Raising a lower bound for paired electrons, one operator at a time: 6 electrons in 5 orbitals of carbonyl sulfide with its O–C bond stretched to 1.50 Å

Carbonyl sulfide (COS, SMILES O=C=S), with its O–C bond stretched from 1.15 to 1.50 Å. It lies along z. Bond lengths in Å: C–S 1.54. We keep 6 electrons in 5 localized RHF/6-31G orbitals, and freeze the other 24. Filled in the mean field: 1 = σ(O–C), 2 = πx(C–S), 3 = πy(C–S). Empty: 4 = πx*(C–S), 5 = πy*(C–S).

We keep only the states in which every orbital is empty or holds a pair (seniority zero), so that each orbital is a pseudospin. Let b_p remove the pair from orbital p, and n_p = b_p†b_p. Operators on different orbitals commute, b_p b_p = 0 and b_p b_p† = 1 − n_p. Then H = Σ ε_p n_p + Σ_(p<q) [V_pq n_p n_q + K_pq (b_p†b_q + b_q†b_p)], where ε is the energy of a pair, V the repulsion of two pairs and K the exchange integral. It is defined by these rounded values, in millihartree, and any others are zero.
ε1 = −4732, ε2 = −4076, ε3 = −4076, ε4 = −3835, ε5 = −3835
V12 = 1132, V13 = 1132, V14 = 1754, V15 = 1754, V23 = 1504, V24 = 1301, V25 = 1379, V34 = 1379, V35 = 1301, V45 = 1694
K12 = 9, K13 = 9, K14 = 33, K15 = 33, K23 = 19, K24 = 97, K25 = 10, K34 = 10, K35 = 97, K45 = 19

E₀ is the lowest energy of this H for 3 pairs. Leaving out states can only raise the energy, so a lower bound for this H is not one for the whole active space. ⟨H⟩ is linear in the moments, the expectation values of normal-ordered products. As H is real, we can take the state to be real, so that a product and its adjoint have the same moment. Minimizing ⟨H⟩ over all values of the moments that meet a chosen set of necessary conditions is a semidefinite program, and gives a lower bound (the moment or sum-of-squares hierarchy, or bootstrap).

The conditions that we impose are:
- Products of occupations have the moments of some probability distribution over determinants with 3 pairs. Any other moment has the box bounds ±0.5.
- The square O†O has ⟨O†O⟩ ≥ 0 for every real combination O of the operators in a chosen basis, so that their moment matrix ⟨A†B⟩ is positive semidefinite. The basis can hold products of b, b† and n on up to two orbitals. The matrix has a block for each change in the number of pairs: b (with nb), b† (with nb†), b†b (with 1, n and nn), bb and b†b†. A moment enters the program when it first appears in H or in a condition, so a larger basis can bring new unknowns. So we test a candidate on the known part of its matrix, leaving out the operators whose products with it are new moments.

This H is small enough to diagonalize, so we do that first. To make a trial state, we take the main kets of the exact lowest state, and optimize and round their amplitudes. This trial state, which we don't normalize, gives an upper bound. Its kets list the orbitals that hold a pair.
ψ = 500|1 2 3⟩ − 64|1 3 4⟩ − 64|1 2 5⟩ − 12|2 3 4⟩ − 12|2 3 5⟩ + 6|1 4 5⟩ − 4|1 2 4⟩ − 4|1 3 5⟩ + 2|2 4 5⟩ + 2|3 4 5⟩
Its energy is U ≈ −9142.547, and its correlation energy, counted from its first ket, is 27. The orbitals hold 2.00, 1.97, 1.97, 0.03 and 0.03 electrons. By the gap we mean U minus the lower bound, and by a gain or loss a rise or fall of the lower bound. We also use E₀ to judge our progress and decide when to stop.

We start with these operators in the basis:
Block b: b1, b2, b3, b4, b5
Block b†: b1†, b2†, b3†, b4†, b5†
The bound is then −9145.76.

At each step we look for single operators or small groups that would rule out the current minimizer, and shortlist them, mainly by cheap estimates that use ψ. We try each candidate by solving again, and keep the one that raises the bound most per operator. Those that we show or work through are picked afterwards: the winner, and a sample that favours large gains and violations. Choices are made before rounding, and ties or very near ties are broken arbitrarily. Gains, losses and computed bounds follow from the rounded gaps, so a very small gain or loss shows as zero. Moments, matrix entries, weights and other diagnostics are each rounded from unrounded values, so they can disagree in the last digits, or show as zero when small. Numbers are computed in floating point unless they are called proved. Proved bounds are rounded outwards, and the windows between them come from the printed numbers, as do percentages. By the minimizer we mean the optimal moments, taken near their analytic centre if they aren't unique.

The dual solution is a certificate: it writes ⟨H⟩ as the bound plus nonnegative terms, such as weighted squares. A term's slack is its value in ψ, so the slacks add up to the gap and show where the bound, or ψ, falls short. In a tight certificate, an operator's square can therefore have a large weight only if the operator nearly annihilates ψ. A certificate's split into squares isn't unique, so squares that we quote in different places can come from different splits.

Step 1. The gap is 3.21. We try 14 candidates, and show 7.
Slack in each block or other part of the certificate, leaving out any that rounds to zero: determinants 2.81, b 0.01, b† 0.39.
Terms with most slack, taking at most one from each block: 78⟨n1n2n5⟩ has 1.2; 78⟨n1n3n4⟩ has 1.2.
(a) The minimizer has ⟨n2n4⟩ = 0.020 (0.001 in ψ), ⟨n2⟩ = 0.98, ⟨n4⟩ = 0.021 and ⟨b2†b4⟩ = −0.14. For O = b2†b4 + 0.1 n2,
⟨O†O⟩ = [⟨n4⟩ − ⟨n2n4⟩] + 0.01⟨n2⟩ + 0.2⟨b2†b4⟩ = 0.0010 + 0.0098 − 0.0280 = −0.0172, against 0.0008 in ψ.
Adding n2 and b2†b4 gains 2.59.
(b) For O = b2†b4 + 0.1,
⟨O†O⟩ = [⟨n4⟩ − ⟨n2n4⟩] + 0.01 + 0.2⟨b2†b4⟩ = 0.0010 + 0.0100 − 0.0280 = −0.0170, against 0.0009 in ψ.
Adding the constant and b2†b4 gains 2.55.
(c) The minimizer has ⟨n3n5⟩ = 0.020 (0.001 in ψ), ⟨n3⟩ = 0.98, ⟨n5⟩ = 0.021 and ⟨b3†b5⟩ = −0.14. For O = b3†b5 + 0.1 n3,
⟨O†O⟩ = [⟨n5⟩ − ⟨n3n5⟩] + 0.01⟨n3⟩ + 0.2⟨b3†b5⟩ = 0.0010 + 0.0098 − 0.0280 = −0.0172, against 0.0008 in ψ.
Adding n3 and b3†b5 gains 2.59.
Gains from other candidates: n4b2† → 2.59; n2b4 → 2.59; n3b5 → 2.59; n5b3† → 2.59.
We keep n4b2†. To see why n4b2† and b4† go together, note that n4b2†|1 3 4⟩ = b4†|1 2 3⟩. These kets have amplitudes −64 and 500 in ψ, so they cancel in n4b2† + 0.13 b4†. Its square averages to 0.00003 in ψ, against 0.016 for n4b2† alone. The new certificate has n4b2† in the square of n4b2† + 0.13 b4†, with weight 156, and its cross terms with n4b2† supply 40 of the coefficient 194 of ⟨b2†b4⟩ in ⟨H⟩.

Step 2. The gap is 0.615. We try 23 candidates, and show 11.
Slack by part: determinants 0.45, b 0.01, b† 0.16.
Terms with most slack: 385⟨n2n3n4⟩ has 0.21; 307⟨n2n3n5⟩ has 0.17; the square of b1† + 0.04 b4† + 0.03 b5† + 0.03 b2† + … with weight 937 has 0.12.
(a) The minimizer has ⟨b1†b2⟩ = 0.0044 (0.0032 in ψ; coefficient 18 in ⟨H⟩, counting every term with this moment), ⟨n2⟩ = 0.9838 and ⟨n1n2⟩ = 0.9838. For O = n2b1† − 0.3 b2†,
⟨O†O⟩ = [⟨n2⟩ − ⟨n1n2⟩] + 0.09[1 − ⟨n2⟩] − 0.6⟨b1†b2⟩ = 0.00000 + 0.00146 − 0.00264 = −0.00118, against 0.00065 in ψ.
Adding n2b1† would bring in the new moments ⟨n2b1†b3⟩, ⟨n2b1†b4⟩ and ⟨n2b1†b5⟩. It gains 0.093.
(b) The minimizer has ⟨n3n5⟩ = 0.00208 (0.0006 in ψ), ⟨n3⟩ = 0.984, ⟨n5⟩ = 0.0172 and ⟨b3†b5⟩ = −0.1262. For O = b5 − 0.8 n3b5 + 0.13 b3,
⟨O†O⟩ = ⟨n5⟩ + 0.64⟨n3n5⟩ + 0.0169⟨n3⟩ − 1.6⟨n3n5⟩ + 0.26⟨b3†b5⟩ = 0.01720 + 0.00133 + 0.01663 − 0.00333 − 0.03281 = −0.00098, against 0.00006 in ψ.
Adding n3b5 would bring in the new moments ⟨n3b1†b5⟩, ⟨n3b2†b5⟩ and ⟨n3b4†b5⟩. It gains 0.080.
Gains from other candidates: the constant, b1†b2 and n2 → 0.087; the constant, b1†b2 and b2†b4 → 0.078; the constant, b1†b2 and n1n2 → 0.082; the constant, b3†b5 and n1n5 → 0.079; b1†b2 and n4 → 0.074; b1†b2 and n1n4 → 0.082; n4b1† → 0.007; n5b3† → 0.081; b1†b4† and b2†b4† → 0.007.
We keep n2b1†. The new certificate has n2b1† in the square of b2† − 0.82 n4b2† − 0.7 n2b1†, with weight 164.

In tables, O combines the new operators, and perhaps some already in the basis, so that its square has a negative average at the minimizer.

Step 3. The gap is 0.522. We try 22 candidates, and show 7.
The off-diagonal moments that lower the minimizer's energy most, relative to ψ, are ⟨b1†b5⟩ = −0.030 (−0.024 in ψ; coefficient 66 in ⟨H⟩), ⟨b1†b4⟩ = −0.030 (−0.024 in ψ; coefficient 66 in ⟨H⟩) and ⟨b3†b5⟩ = −0.1263 (−0.1253 in ψ; coefficient 194 in ⟨H⟩).
The minimizer has ⟨n2b1†b5⟩ = −0.001 (−0.023 in ψ; coefficient 0 in ⟨H⟩), ⟨b1†b5⟩ = −0.030 (−0.024 in ψ; coefficient 66 in ⟨H⟩), ⟨n1⟩ = 0.998, ⟨n5⟩ = 0.017, ⟨n1n2⟩ = 0.983 and ⟨n2n5⟩ = 0.016. For O = b2†b5 + 0.8 b2†b1,
⟨O†O⟩ = [⟨n5⟩ − ⟨n2n5⟩] + 0.64[⟨n1⟩ − ⟨n1n2⟩] + 1.6[⟨b1†b5⟩ − ⟨n2b1†b5⟩] = 0.001 + 0.010 − 0.046 = −0.035, against 0.010 in ψ.
Adding b2†b1 and b2†b5 gains 0.169.
Other candidates:
add | O | ⟨O†O⟩ | in ψ | gain
b2†b5, n4, n2n4 | b2†b5 + 0.9 n2n4 + 0.2 n4 | −0.010 | 0.0012 | 0.019
n2b1 | b5 + 0.6 b1 − 0.6 n2b1 + 0.1 b3 | −0.027 | 0.0066 | 0.174
n2b3† | b1† − b3† + 0.9 n2b3† | −0.0055 | 0.00072 | 0.178
n2b5† | b1† + 0.6 b5† − 0.6 n2b5† | −0.027 | 0.0063 | 0.175
n4b5† | b2† + n4b2† + 0.6 n4b5† + 0.25 b4† | −0.0074 | 0.0064 | 0.025
b1†b2†, b2†b3† | b2†b3† − 0.9 b1†b2† | −0.0060 | 0.00007 | 0.178
We keep n2b3†.

Step 4. The gap is 0.344. We try 23 candidates, and show 8.
(a) The minimizer has ⟨n2b3†b5⟩ = −0.12635 (−0.1239 in ψ; coefficient 0 in ⟨H⟩), ⟨n1⟩ = 1.00, ⟨n5⟩ = 0.01683, ⟨n2n3⟩ = 0.967, ⟨b1†b5⟩ = −0.0236 and ⟨n2b1†b3⟩ = 0.003. For O = b5 + 0.13 n2b3 + 0.02 b1,
⟨O†O⟩ = ⟨n5⟩ + 0.0169⟨n2n3⟩ + 0.0004⟨n1⟩ + 0.26⟨n2b3†b5⟩ + 0.04⟨b1†b5⟩ + 0.0052⟨n2b1†b3⟩ = 0.01683 + 0.01634 + 0.00040 − 0.03285 − 0.00094 + 0.00002 = −0.00020, against 0.00025 in ψ.
Adding n2b3 gains 0.068.
(b) The minimizer has ⟨n2b3†b5⟩ = −0.1264 (−0.1239 in ψ; coefficient 0 in ⟨H⟩). For A = b3†, B = n2b3†, C = n2b5† and D = n4b2†,
⟨A†A⟩ = 1 − ⟨n3⟩ = 0.01637
⟨A†B⟩ = ⟨n2⟩ − ⟨n2n3⟩ = 0.01637, ⟨B†B⟩ = ⟨n2⟩ − ⟨n2n3⟩ = 0.01637
⟨A†C⟩ = ⟨n2b3†b5⟩ = −0.1264, ⟨B†C⟩ = ⟨n2b3†b5⟩ = −0.1264, ⟨C†C⟩ = ⟨n2⟩ − ⟨n2n5⟩ = 0.967
⟨A†D⟩ = ⟨n4b2†b3⟩ = 0.0015, ⟨B†D⟩ = ⟨n4b2†b3⟩ = 0.0015, ⟨C†D⟩ = ⟨n4b2†b5⟩ = −0.0004, ⟨D†D⟩ = ⟨n4⟩ − ⟨n2n4⟩ = 0.016
So O = A + B + 0.26C − 0.2D has ⟨O†O⟩ = −0.0011, against 0.00026 in ψ.
Adding n2b5† would bring in the new moment ⟨n2b4†b5⟩. It gains 0.055.
Gains from other candidates: b1†b2, b3†b2 and b5†b2 → 0.055; b1†b3, n1n2 and n2n3 → 0.048; b3†b1, n3 and n1n3 → 0.053; b3†b2, n4 and b5†b2 → 0.053; n3b1† → 0.046; b1b2, b2b3 and b2b5 → 0.068.
We keep n2b3. Note that b5|1 2 5⟩ = n2b3|1 2 3⟩. These kets have amplitudes −64 and 500 in ψ, so they cancel in b5 + 0.13 n2b3. Its square averages to 0.00079 in ψ, against 0.017 for b5 alone. The new certificate has n2b3 in the square of b5 + 0.07 n2b3 + 0.06 b3 + 0.06 b4 + …, with weight 303.

Step 5. The gap is 0.276. We try 23 candidates, and show 7.
Slack by part: determinants 0.185, b 0.019, b† 0.072.
The minimizer has ⟨n2b3†b5⟩ = −0.1247 (−0.1239 in ψ; coefficient 0 in ⟨H⟩) and ⟨n4b2†b3⟩ = 0.0015 (0.0010 in ψ; coefficient 0 in ⟨H⟩). For A = n2b3†, B = b3†, C = n2b5† and D = n4b2†,
⟨A†A⟩ = ⟨n2⟩ − ⟨n2n3⟩ = 0.01612
⟨A†B⟩ = ⟨n2⟩ − ⟨n2n3⟩ = 0.01612, ⟨B†B⟩ = 1 − ⟨n3⟩ = 0.01621
⟨A†C⟩ = ⟨n2b3†b5⟩ = −0.12472, ⟨B†C⟩ = ⟨n2b3†b5⟩ = −0.12472, ⟨C†C⟩ = ⟨n2⟩ − ⟨n2n5⟩ = 0.9674
⟨A†D⟩ = ⟨n4b2†b3⟩ = 0.00150, ⟨B†D⟩ = ⟨n4b2†b3⟩ = 0.00150, ⟨C†D⟩ = ⟨n4b2†b5⟩ = −0.0004, ⟨D†D⟩ = ⟨n4⟩ − ⟨n2n4⟩ = 0.0160
So O = A + 0.6B + 0.21C − 0.15D has ⟨O†O⟩ = −0.00018, against 0.00013 in ψ.
Adding n2b5† would bring in the new moment ⟨n2b4†b5⟩. It gains 0.003.
Other candidates:
add | O | ⟨O†O⟩ | in ψ | gain
1, b1†b3, n1n3 | b1†b3 + 0.2 n1n3 − 0.2 | −0.00022 | 0.00054 | 0.020
n1, b1†b3, n3 | b1†b3 − 0.2 n1 + 0.2 n3 | −0.00026 | 0.00054 | 0.027
n1, b1†b3, n1n3 | b1†b3 − 0.2 n1 + 0.2 n1n3 | −0.00028 | 0.00049 | 0.033
n2b1 | b4 + 0.13 b2 + 0.063 n2b1 − 0.032 b1 + 0.012 n2b3 | −0.000035 | 0.000091 | 0.002
n3b1† | n3b1† − 0.2 b3† | −0.00024 | 0.00049 | 0.026
b1b2, b2b3, b2b5 | b2b5 + 0.13 b2b3 + 0.023 b1b2 | −0.000029 | 0.000041 | 0.003
We keep n3b1†. The new certificate has n3b1† in the square of n3b1† − b1† + n2b1† − 0.19 n2b3† + …, with weight 229.

Step 6. The gap is 0.250. We try 22 candidates, and show 8.
add | O | ⟨O†O⟩ | in ψ | gain
b3†b1, b3†b4 | b3†b4 + 0.8 b3†b1 | −0.036 | 0.010 | 0.141
n3b1 | b4 + 0.6 b1 − 0.6 n3b1 + 0.1 b2 | −0.028 | 0.0066 | 0.171
n1b4†, n4b1†, n3b4† | n4b1† + 0.6 n1b4† − 0.6 n3b4† | −0.029 | 0.0059 | 0.205
n4b1†, n2b4†, n3b4† | n4b1† + 0.6 n2b4† − 0.6 n3b4† | −0.029 | 0.0058 | 0.205
n3b2† | n2b1† − 0.9 b2† + 0.8 n3b2† | −0.0051 | 0.00069 | 0.161
n3b4† | b1† + 0.6 b4† − 0.6 n3b4† | −0.028 | 0.0063 | 0.159
b1†b3†, b2†b3† | b2†b3† − 0.9 b1†b3† | −0.0060 | 0.00007 | 0.161
b1†b3†, b3†b4† | b1†b3† + 0.8 b3†b4† | −0.036 | 0.0094 | 0.159
We keep n3b1.

Step 7. The gap is 0.079. We try 23 candidates, and show 9.
Slack by part: determinants 0.043, b 0.021, b† 0.015.
Terms with most slack: 78⟨n2n3n4⟩ has 0.043; the square of b4 + 0.17 b5 + 0.13 b2 + 0.03 b1 + … with weight 267 has 0.016.
(a) The minimizer has ⟨n1n4⟩ = 0.01670 (0.0160 in ψ), ⟨n1⟩ = 1.00, ⟨n4⟩ = 0.01674 and ⟨b1†b4⟩ = −0.025. For O = b4 − n1b4 + 0.03 b1,
⟨O†O⟩ = ⟨n4⟩ + ⟨n1n4⟩ + 0.0009⟨n1⟩ − 2⟨n1n4⟩ + 0.06⟨b1†b4⟩ = 0.01674 + 0.01670 + 0.00090 − 0.03340 − 0.00150 = −0.00056, against 0.000063 in ψ.
Adding n1b4 would bring in 4 new moments. It gains 0.044.
(b) The minimizer has ⟨n1n4⟩ = 0.0167 (0.0160 in ψ). For A = b1†b4 and B = n1n2,
⟨A†A⟩ = ⟨n4⟩ − ⟨n1n4⟩ = 0.00004
⟨A†B⟩ = ⟨n2b1†b4⟩ = −0.025, ⟨B†B⟩ = ⟨n1n2⟩ = 0.98
So O = A + 0.03B has ⟨O†O⟩ = −0.00058, against 0.000050 in ψ.
Adding b1†b4 and n1n2 gains 0.044.
(c) The minimizer has ⟨n3n5⟩ = 0.00124 (0.0006 in ψ), ⟨n3⟩ = 0.984, ⟨n5⟩ = 0.01672 and ⟨b3†b5⟩ = −0.1256. For O = b5 − 0.8 n3b5 + 0.13 b3,
⟨O†O⟩ = ⟨n5⟩ + 0.64⟨n3n5⟩ + 0.0169⟨n3⟩ − 1.6⟨n3n5⟩ + 0.26⟨b3†b5⟩ = 0.01672 + 0.00079 + 0.01663 − 0.00198 − 0.03266 = −0.00050, against 0.000062 in ψ.
Adding n3b5 would bring in the new moments ⟨n3b2†b5⟩ and ⟨n3b4†b5⟩. It gains 0.046.
Gains from other candidates: n1 and b1†b4 → 0.044; n1b4, n2b4 and n3b4 → 0.051; n2b1 → 0.012; n2b5 and n3b5 → 0.046; n4b1† → 0.046; n5b3† → 0.043.
We keep n3b5.

With 7 operators added, the bound is −9142.580 and the gap is 0.033. We stop here, because little is left to gain in this way.

Gains from completing one block: b†b → 0.031; b → 0.031; b† → 0.031; bb → 0.005; b†b† → 0.013.
Putting every allowed operator into the basis would leave a gap of 0.002.

A cheaper search takes the candidate with the highest score per operator at each step, without trying the others. Let −v be the lowest eigenvalue that the candidate's block would have at the minimizer, and s the average in ψ of that eigenvector's square. From the same start, each score picks up to 7 operators, and stops sooner if it finds no candidate that fits. These are its picks, and the gap after each:
By the violation v: n4b2† → 0.615; n5b3† → 0.534; n2b1† → 0.522; n2b5† → 0.347; n5b3 → 0.317; n2b5 → 0.260; n3b1† → 0.216.
By the relative violation v/(v + s): n4b2† → 0.615; n5b3† → 0.534; n4b1† → 0.530; n4b3† → 0.328; n1b3† → 0.283; n1b5† → 0.105; n1b5 → 0.105.
By their product v²/(v + s): n4b2† → 0.615; n5b3† → 0.534; n4b1† → 0.530; n4b5† → 0.318; n4b3† → 0.241; n2b5† and n5b2† → 0.236.
The search above left 0.033 after 7 operators.

For a proof in whole numbers, we take the conditions that we chose, and leave out operators or split blocks wherever that loses little. We then search for whole numbers near their sum-of-squares certificate for 20⟨H⟩, by lattice reduction and simulated annealing. Each Gram matrix Z below is given by its lower triangle. It is positive semidefinite, since in Gaussian elimination every pivot is positive, and so Σ Z_AB ⟨A†B⟩ ≥ 0.

b5: 7543
n3b5: −3965 4590
b4: 344 0 4198
b2: 86 0 536 69
b3: 563 −353 −18 0 57
n2b3: 406 −163 102 16 15 38
b1: −141 122 222 28 −16 0 20
n3b1: 245 −108 −129 −15 21 9 −16 17
Pivots: 7543, 2506, 4169, 0.13, 12, 0.10, 3.7, 0.005

n2b1†: 29938
b1†: −17738 19909
b3†: 4802 2751 16038
b2†: −2349 2501 525 8126
n3b1†: 6906 −5515 −2555 15 5013
n4b2†: −1015 1015 −371 −950 0 4664
n2b3†: −8184 3988 −6365 −145 −606 371 4156
b4†: 0 438 218 921 129 483 −102 195
b5†: 0 801 1377 114 −259 0 −406 36 139
Pivots: 29938, 9399, 11936, 7806, 2462, 4412, 56, 0.01, 0.09

Subtract the averages of all these from 20⟨H⟩. For example, these coefficients of 20⟨H⟩ split as follows:
⟨b1†b2⟩: 360 = 56 (b) + 304 (b†)
⟨b1†b3⟩: 360 = −32 (b) + 392 (b†)
⟨b1†b4⟩: 1320 = 444 (b) + 876 (b†)
⟨b1†b5⟩: 1320 = −282 (b) + 1602 (b†)
⟨b2†b3⟩: 760 = 760 (b†)
⟨b2†b4⟩: 3880 = 1072 (b) + 2808 (b†)
⟨b2†b5⟩: 400 = 172 (b) + 228 (b†)
⟨b3†b4⟩: 400 = −36 (b) + 436 (b†)
⟨b3†b5⟩: 3880 = 1126 (b) + 2754 (b†)
⟨b4†b5⟩: 760 = 688 (b) + 72 (b†)
The part of the remainder that has only occupations is −44407 − 74751⟨n1⟩ − 59351⟨n2⟩ − 59522⟨n3⟩ − 83467⟨n4⟩ − 84104⟨n5⟩ + 17102⟨n1n2⟩ + 16638⟨n1n3⟩ + 35080⟨n1n4⟩ + 35080⟨n1n5⟩ + 7626⟨n2n3⟩ + 28784⟨n2n4⟩ + 27580⟨n2n5⟩ + 27580⟨n3n4⟩ + 29360⟨n3n5⟩ + 33880⟨n4n5⟩ + 13812⟨n1n2n3⟩.
Its lowest values on determinants are −182853 on n1n2n3, −182851 on n1n2n5, −182849 on n1n3n4, −182818 on n2n3n5, −182757 on n2n3n4 and −182689 on n1n4n5.
Every other moment cancels.
So E₀ ≥ −182853/20. The computed bound was −9142.580, so this shorter proof gives up 0.070.

With the trial state, we have proved −9142.650 ≤ E₀ ≤ −9142.547, a window of 0.103, or 0.38% of ψ's correlation energy. Our earlier diagonalization gave E₀ ≈ −9142.549, so the lower bound is off by 0.101 and the upper by 0.002.